Casimir bounds for spins 1 and 2 on a polyhedron of 12 triangles and 2 quadrilaterals

Sites 1, 3, 5, 7, 8, 10 have spin s = 1; sites 2, 4, 6, 9 have spin s = 2. H = Σ J Sᵢ·Sⱼ over 22 bonds:
J = 2 on 4–6, 6–9
J = 1 on the path 1–2–…–10, 1–3, 1–4, 1–7, 2–8, 2–10, 3–5, 4–7, 5–9, 5–10, 7–9, 8–10
Bound E₀, the lowest of its 455,625 energies, by splitting H into solvable pieces.

Bounds are rounded outwards (lower ones down, upper ones up). Gaps, the slack and its shares come from the printed numbers.

If H is a sum of pieces, E₀ is at least the sum of their lowest eigenvalues. S(A) sums the spins on the sites A, so S(A)² = Σ s(s+1) + 2Σ Sᵢ·Sⱼ. Two such spins of sizes a and b, coupled to c (written a ⊗ b → c), have S(A)·S(B) = [c(c+1) − a(a+1) − b(b+1)]/2. Images are under the 4 symmetries generated by (1 3)(5 7)(8 10) and (1 8)(3 10)(4 9).

Minimizing each bond, E₀ ≥ −14×1×(2 + 1) − 6×1×(1 + 1) − 2×2×2×(2 + 1) = −78. That would need S₄·S(1,3,5,6,7) = −4×3 − 6 = −18, below its minimum −14.

A star is a site with some of its neighbours. A linear program shares the couplings among stars:
  0.5 S₄·S(1,3,5,6,7) ≥ −0.5×2×(6 + 1) = −7; likewise S₉·S(5,6,7,8,10)
  0.5 S₁·S(2,3,4,7) ≥ −0.5×1×(6 + 1) = −3.5; likewise S₃·S(1,2,4,5), S₈·S(2,7,9,10) and S₁₀·S(2,5,8,9)
  0.5 S₂·S(1,3,8,10) ≥ −0.5×2×(4 + 1) = −5
  0.5 S₅·S(3,4,9,10) ≥ −0.5×1×(6 + 1) = −3.5; likewise S₇·S(1,4,8,9)
  S₆·S(4,5,7,9) ≥ −2×(6 + 1) = −14
  0.5 S₆·S(4,9) ≥ −0.5×2×(4 + 1) = −5
Pairs in several pieces get their full J: 2×0.5 = 1 on 1–2, 1–3, 1–4, 1–7, 4–5; 1 + 2×0.5 = 2 on 4–6 (and pairs equivalent by symmetry). So E₀ ≥ −2×7 − 4×3.5 − 5 − 2×3.5 − 14 − 5 = −59. No weights do better: ⟨Sᵢ·Sⱼ⟩ = −2.5 on 1–2, 2–3, 2–8, 2–10, 4–5, 4–7, 5–9, 7–9; −1.5 on 1–3, 8–10; −2 on 1–4, 3–4, 5–6, 6–7, 8–9, 9–10; −1 on 1–7, 3–5, 5–10, 7–8; −5 on 4–6, 6–9 obeys all such inequalities at this energy. But it makes S(4,5,6)² = 14 + 2×(−2.5 − 5 − 2) = −5, below its minimum 0.

Adding triangles:
  0.25 S₁·S(2,4,7) ≥ −0.25×1×(5 + 1) = −1.5; likewise S₃·S(2,4,5), S₈·S(2,7,9) and S₁₀·S(2,5,9)
  0.375 S(1,2,3)² ≥ 0; likewise S(2,8,10)²
  0.125 S(1,3,4)² ≥ 0; likewise S(8,9,10)²
  0.25 S(1,4,7)² ≥ 0; likewise S(3,4,5)², S(5,9,10)² and S(7,8,9)²
  0.25 S(4,5,6)² ≥ 0; likewise S(4,6,7)², S(5,6,9)² and S(6,7,9)²
  0.25 S₅·S(3,10) ≥ −0.25×1×(2 + 1) = −0.75; likewise S₇·S(1,8)
  S₆·S(4,9) ≥ −2×(4 + 1) = −10
Pairs in several pieces get their full J: 0.75 + 0.25 = 1 on 1–2, 1–3; 0.5 + 2×0.25 = 1 on 1–4, 1–7; 2×0.5 = 1 on 4–5, 5–6; 1 + 2×0.5 = 2 on 4–6 (and pairs equivalent by symmetry). Subtract the squares' s(s+1) terms, 5×2 + 4×6 = 34. So E₀ ≥ −4×1.5 − 2×0.75 − 10 − 34 = −51.5. Bicliques such as S(4,9)·S(5,6,7) gain nothing.

S(A)², S(B)² and S(A)·S(B) commute, so mixed pieces are solvable too, bonded or not:
  (4/7) S₁·S(2,3,4,7) + (1/14) S(2,3,4,7)² is least at 1 ⊗ 4 → 3: (4/7)×(−5) + (1/14)×20 = −10/7 [4 images]
  −(3/7) S₂·S(4,5,7,9) + (1/7) S(4,5,7,9)² is least at 2 ⊗ 3 → 5: −(3/7)×6 + (1/7)×12 = −6/7
  (2/7) S₁·S(2,4,7) + (1/28) S(2,4,7)² is least at 1 ⊗ 4 → 3: (2/7)×(−5) + (1/28)×20 = −5/7 [4 images]
  −(1/7) S(1,7)·S(3,5) + (1/14) S(1,7)² + (1/14) S(3,5)² is least at 0 ⊗ 0 → 0: −(1/7)×0 + (1/14)×0 + (1/14)×0 = 0 [2 images]
  S₆·S(4,5,9) + (1/4) S(4,5,9)² is least at 2 ⊗ 4 → 2: (−10) + (1/4)×20 = −5 [2 images]
  −(9/7) S₄·S₉ ≥ −(9/7)×2×2 = −36/7
Pairs in several pieces get their full J: 4/7 + 2/7 + 1/7 = 1 on 1–2, 1–4, 1–7; 2×4/7 − 1/7 = 1 on 1–3; 1/7 − 1/7 = 0 on 1–5; 2×1/7 + 2×1/14 − 3/7 = 0 on 2–4, 2–5; 1/2 + 2/7 + 1/7 + 1/14 = 1 on 4–5; 2×1 = 2 on 4–6; 2×1/2 + 2/7 − 9/7 = 0 on 4–9; 2/7 − 2×1/7 = 0 on 5–7 (and pairs equivalent by symmetry). Subtract the squares' s(s+1) terms, (29/14)×2 + (15/7)×6 = 17. So E₀ ≥ −4×10/7 − 6/7 − 4×5/7 − 2×5 − 36/7 − 17 = −291/7.

Any state's mean energy bounds E₀ from above. A collinear state with 2, 4, 9 down frustrates 1–3, 1–7, 3–5, 5–6, 5–10, 6–7, 7–8, 8–10 and gives −2×8 − 12×2 + 6×1 + 2×2 = −30. In a coupled state Sᵢ acts as gᵢS(A) (projection theorem), with g = 1 at first. Joining A to B adds the energy K times the product S(A)·S(B), where K = Σ J gᵢgⱼ over the bonds between them:
  Align S(1,3,8,10) to 4: g = 1/4, inner bonds 2×1×1 = 2.
  Align S(4,9) to 4: g = 1/2.
  Align S(5,7) to 2: g = 1/2.
  S(4,9) with S(5,7), 4 ⊗ 2 → 4: product (20 − 20 − 6)/2 = −3, K = 4×1×(1/2)×(1/2) = 1, energy −3; g scales by (20 − 3)/20 = 17/20 and 3/20.
  S(1,3,8,10) with S₂, 4 ⊗ 2 → 2: product (6 − 20 − 6)/2 = −10, K = 4×1×(1/4) = 1, energy −10; g scales by (20 − 10)/6 = 5/3 and −2/3.
  S(1,2,3,8,10) with S₆, 2 ⊗ 2 → 4: product (20 − 6 − 6)/2 = 4, K = 0, energy 0; g scales by 1/2 and 1/2.
  S(1,2,3,6,8,10) with S(4,5,7,9), 4 ⊗ 4 → 0: product (0 − 20 − 20)/2 = −20, K = 4×1×(5/24)×(17/40) + 4×1×(3/40)×(5/24) + 2×2×(17/40)×(1/2) + 2×1×(3/40)×(1/2) = 161/120, energy −161/6.
So E₀ ≤ 2 − 3 − 10 − 161/6 = −227/6, with S = 0.

method | certified E₀ | relative gap to −39.358
22 bonds | ≥ −78.000 | 98.2%
+ 170 stars | ≥ −59.000 | 50%
+ 12 triangles | ≥ −51.500 | 31%
+ 19 bicliques | ≥ −51.500 | 31%
14 pieces as above | ≥ −41.572 | 5.6%
best mixed pieces found (0.6 s) | ≥ −40.980 | 4.1%
SDP, ⟨O†O⟩ ≥ 0 for O linear in the spins (17 moments, <0.1 s) | ≥ −50.844 | 29%
SDP, O quadratic (316 moments, 0.3 s) | ≥ −39.764 | 1.0%
collinear | ≤ −30.000 | 24%
coupled | ≤ −37.833 | 3.9%
matrix-product state (80 multiplets kept, S = 0, 1 s) | ≤ −39.358 | 0

Uncertified ⟨Sᵢ·Sⱼ⟩, averaged over images, in the matrix-product state (coupled state in brackets): −2.38 (−2.50) on 1–2, 0.85 (1.00) on 1–3, −1.73 (−1.77) on 1–4, −0.58 (−0.31) on 1–7, −0.90 (−0.75) on 4–5, −4.76 (−4.25) on 4–6, 0.19 (−0.75) on 5–6. The last split's slack, −39.358 + 41.572 = 2.214, divides among its pieces by how far their means in that state (from unrounded correlations) exceed their minima:
piece | mean | minimum | share with images
−(3/7) S₂·S(4,5,7,9) + (1/7) S(4,5,7,9)² | −0.34 | −6/7 | 23%
(4/7) S₁·S(2,3,4,7) + (1/14) S(2,3,4,7)² | −1.306 | −10/7 | 22%
−(1/7) S(1,7)·S(3,5) + (1/14) S(1,7)² + (1/14) S(3,5)² | 0.23 | 0 | 21%
S₆·S(4,5,9) + 0.25 S(4,5,9)² | −4.797 | −5 | 18%
(2/7) S₁·S(2,4,7) + (1/28) S(2,4,7)² | −0.664 | −5/7 | 9%
−(9/7) S₄·S₉ | −5.00 | −36/7 | 6%
Rounding makes the shares total 99%.